Handy–Bessis bounds for the potential 1/r³ − 0.25r + 0.1r² (three dimensions, ℓ = 3)

A particle in three dimensions has H = ½p² + V(r), with V = 1/r³ − 0.25r + 0.1r² and ħ = m = 1. Its angular momentum is ℓ = 3. Bound the lowest level of this sector, E₀.

Bounds, including derived ones, are rounded outwards (lower ones down, upper ones up). Widths and widening factors come from the printed numbers.

The reduced radial function u obeys −0.5u″ + Uu = Eu, with U = r⁻³ + 6r⁻² − 0.25r + 0.1r², and vanishes at the origin faster than any power. The lowest state has no node, so μₜ = ∫rᵗu dr are the moments of a positive measure. For a test function h, (H − E)h = R with
  R = −0.5h″ + (0.1r² − 0.25r + 6r⁻² + r⁻³ − E)h.
At E = E₀, ∫Ru dr = 0. Taking h = rᵗ for any integer t gives
  0.1μₜ₊₂ − 0.25μₜ₊₁ − Eμₜ − 0.5(t + 3)(t − 4)μₜ₋₂ + μₜ₋₃ = 0
With μ₀ = 1, in terms of E, μ₁, μ₋₁, μ₂ and μ₋₂,
  μ₋₃ = E + 0.25μ₁ − 0.1μ₂ − 6μ₋₂
  μ₋₄ = 0.25 − 5E − 1.35μ₁ + Eμ₋₁ + 0.5μ₂ + 30μ₋₂
  μ₃ = 10Eμ₁ − 60μ₋₁ + 2.5μ₂ − 10μ₋₂
  μ₋₅ = −0.85 + 15E + 4.05μ₁ + 0.25μ₋₁ − 3Eμ₋₁ − 1.5μ₂ − 90μ₋₂ + Eμ₋₂

Their Hankel matrix must be positive, also when weighted by r. Where that fails, some h has R > 0, which the integral above forbids at E₀. At E = 1,
  h = 6r³ − 90r² + 440r − 750 + 600r⁻¹ − 200r⁻² + 100r⁻³ + r⁻⁴
  h″ = 36r − 180 + 1200r⁻³ − 1200r⁻⁴ + 1200r⁻⁵ + 20r⁻⁶
  R = 0.6r⁵ − 10.5r⁴ + 60.5r³ − 95r² − 174.5r + 136 + 2010r⁻¹ − 3884.9r⁻² + 2149.75r⁻³ − r⁻⁴ − 200r⁻⁵ + 96r⁻⁶ + r⁻⁷
R is positive for r > 0, with minimum 1.1 at r ≈ 3.31. As h > 0 too, the local energy E + R/h exceeds E, and E₀ > 1 (Barta).
The table has the best bounds found as more moments are used, each with an exactly checked h. Diagonalization guides the search for E. The interval's width is relative to the first excitation energy in this sector, E₁ − E₀ ≈ 0.776.

moments | matrix size | E₀ | width | seconds
r⁻⁴ to r² | 4 | ≥ 0.83 | — | 0.02
r⁻⁵ to r³ | 5 | ≥ 0.88 | — | 0.02
r⁻⁶ to r⁴ | 6 | ≥ 0.91 | — | 0.03
r⁻⁷ to r⁵ | 7 | ≥ 1.09 | — | 0.04
r⁻⁸ to r⁶ | 8 | [1.10, 1.85] | 0.97 | 0.05
r⁻⁹ to r⁷ | 9 | [1.10, 1.33] | 0.30 | 0.06
r⁻¹¹ to r⁹ | 11 | [1.209, 1.31] | 0.13 | 0.09
r⁻¹³ to r¹¹ | 13 | [1.223, 1.245] | 0.028 | 0.1
r⁻¹⁵ to r¹³ | 15 | [1.2320, 1.2365] | 0.0058 | 0.2
r⁻¹⁷ to r¹⁵ | 17 | [1.23453, 1.2360] | 0.0019 | 0.3
r⁻²¹ to r¹⁹ | 21 | [1.234776, 1.234836] | 7.7×10⁻⁵ | 0.6

With moments from r⁻¹³ to r¹¹: leaving out the matrix weighted by r widens the interval to [1.201, 1.248], by a factor of 2.1.

Let E* be the lowest level for ℓ = 4. With test functions h,
  R = −0.5h″ + (0.1r² − 0.25r + 10r⁻² + r⁻³ − E)h
  0.1μₜ₊₂ − 0.25μₜ₊₁ − Eμₜ − 0.5(t + 4)(t − 5)μₜ₋₂ + μₜ₋₃ = 0
  μ₋₃ = E + 0.25μ₁ − 0.1μ₂ − 10μ₋₂
  μ₋₄ = 0.25 − 9E − 2.35μ₁ + Eμ₋₁ + 0.9μ₂ + 90μ₋₂
  μ₃ = 10Eμ₁ − 100μ₋₁ + 2.5μ₂ − 10μ₋₂
At E = 1.4,
  h = r³ − 16r² + 90r − 214 + 250r⁻¹ − 140r⁻² + 40r⁻³ + r⁻⁴
  h″ = 6r − 32 + 500r⁻³ − 840r⁻⁴ + 480r⁻⁵ + 20r⁻⁶
  R = 0.1r⁵ − 1.85r⁴ + 11.6r³ − 21.5r² − 40.5r + 80.1 + 573r⁻¹ − 1863.9r⁻² + 1979.75r⁻³ − 731.4r⁻⁴ + 20r⁻⁵ + 40r⁻⁶ + r⁻⁷
R is positive for r > 0, with minimum 0.053 at r ≈ 3.73. Also h > 0, so E* > 1.4.
Moments from r⁻²¹ to r¹⁹ put E* in [1.585980, 1.58608], and E* − E₀ in [0.351144, 0.351304].